Free energy of a spin-3/2 Heisenberg cluster of six sites

Quantum spins a, b, c, d, e, f of size 3/2 have H = ΣJ S·S′ = a·b + a·c + a·d + d·e + d·f. With ħ and Boltzmann's constant 1, bound F = −T ln Z at T = 3.

Bounds are rounded outwards (lower ones down, upper ones up), and the gaps between them come from the printed numbers.

There are 4⁶ = 4096 states. With X = S(S + 1) = 15/4, the means mₙ of Hⁿ over them are m₁ = 0, m₂ = ΣJ²XX′/3 = (5×(15/4)²)/3 = 375/16 and, with no triangles, m₃ = −ΣJ³XX′/6 = −(5×(15/4)²)/6 = −375/32. Exact integer traces give the next ones as 363525/256, −582375/256, 512022075/4096, −3234596925/8192.

Adding angular momenta, a·(b + c + d) ≥ −33/4 and d·(e + f) ≥ −6, so H ≥ −57/4. Parallel spins give the ceiling 45/4.

Z/4096 is the mean over the spectrum of φ(x) = exp(−(1/3)x), whose derivatives alternate in sign. A Gauss, Radau or Lobatto rule replaces the spectrum by a few weighted nodes with the same first K moments. It fixes none, one or both of those two ends as nodes, and the others are the roots of an orthogonal polynomial. By Hermite's remainder it overestimates Z if it has a node at −57/4, and otherwise underestimates it.
K = 2: Radau gives (125/1208) φ(−57/4) + 0.8965 φ(125/76) ≈ 11.96 + 0.52, so F ≥ −32.526.
   Radau gives (27/32) φ(−25/12) + (5/32) φ(45/4) ≈ 1.6897 + 0.0037, so F ≤ −26.533.
K = 3: Lobatto gives 0.052833 φ(−57/4) + 0.8480 φ(−125/292) + (575/5797) φ(45/4) ≈ 6.107 + 0.978 + 0.002, so F ≥ −30.829.
   Gauss, from the roots of 16x² + 8x − 375, gives 0.4742 φ((−1 − 2√94)/4) + 0.5258 φ((−1 + 2√94)/4) ≈ 2.594 + 0.114, so F ≤ −27.941.
K = 4: Radau, from the roots of 2300x² − 5861x − 42375, gives 0.02269 φ(−57/4) + 0.5916 φ(−3.203) + 0.3857 φ(5.752) ≈ 2.623 + 1.721 + 0.057, so F ≥ −29.399.
   Radau, from the roots of 2320x² + 10016x − 35925, gives 0.3090 φ(−6.647) + 0.6412 φ(2.330) + 0.04981 φ(45/4) ≈ 2.833 + 0.295 + 0.001, so F ≤ −28.375.
K = 5: Lobatto, from the roots of 97484x² + 118283x − 1639060, gives 0.013415 φ(−57/4) + 0.43088 φ(−4.7518) + 0.52039 φ(3.5384) + 0.035310 φ(45/4) ≈ 1.551 + 2.100 + 0.160 + 0.001, so F ≥ −28.968.
   Gauss, from the roots of 9840x³ + 14680x² − 588841x − 228750, gives 0.16685 φ(−8.3360) + 0.6083 φ(−0.3857) + 0.2248 φ(7.230) ≈ 2.686 + 0.692 + 0.020, so F ≤ −28.622.
K = 6: Radau, from the roots of x³ − 2.68797x² − 49.1902x + 53.7621, gives 0.0078056 φ(−57/4) + 0.27414 φ(−6.3659) + 0.559863 φ(1.05595) + 0.1582 φ(7.998) ≈ 0.9022 + 2.2884 + 0.3937 + 0.0110, so F ≥ −28.793.
   Radau, from the roots of x³ + 6.55745x² − 37.9722x − 101.687, gives 0.101565 φ(−9.43902) + 0.516332 φ(−2.14375) + 0.35875 φ(5.025) + 0.023355 φ(45/4) ≈ 2.3615 + 1.0550 + 0.0672 + 0.0005, so F ≤ −28.698.

Twenty traces took 16 s. Gaps are relative to −T ln 4096 − F, which is 3.78 at the last row's midpoint, and K = 11 is skipped.
K | F ≥ | F ≤ | gap
6 | −28.793 | −28.698 | 2.5%
7 | −28.751 | −28.726 | 0.66%
8 | −28.7393 | −28.7337 | 0.15%
9 | −28.7368 | −28.7356 | 0.032%
10 | −28.73627 | −28.73604 | 0.0061%
12 | −28.7361488 | −28.7361426 | 0.00016%
13 | −28.73614566 | −28.73614475 | 2.4×10⁻⁵%
For the lower bound at K = 6, the bond-by-bond floor −75/4 gives −28.886, and the floor −13.93 from a certified diagonalization gives −28.787.

Lieb's coherent-state bounds put Z/4096 between those of classical spins of lengths S and S + 1. On this tree they are products of sinh(u)/u over bonds, where u is |J|/T times the two lengths. The shorter spins have u = 3/4 (×5) and the longer ones 25/12 (×5), so −34.57 ≤ F ≤ −26.33.

The susceptibility has χT = tr M²e^(−H/T)/Z, with M = ΣSᶻ. The same rules bound that trace, on the spectrum weighted by M², and it is divided by the opposite bound on Z. The mean of M² over all states is ΣX/3 = 15/2, that of M²H is (2/9)ΣJXX′ = 125/8, and higher powers of H give 6875/32, 121925/128, 7181775/512, 156925525/2048. With K = 12:
T | F ≥ | F ≤ | χT ≥ | χT ≤
12 | −100.798 | −100.797 | 6.336 | 6.337
6 | −51.869 | −51.868 | 5.441 | 5.442
3 | −28.737 | −28.736 | 4.261 | 4.262
3/2 | −19.027 | −19.022 | 3.03 | 3.05
3/4 | −15.74 | −15.56 | 1.52 | 2.71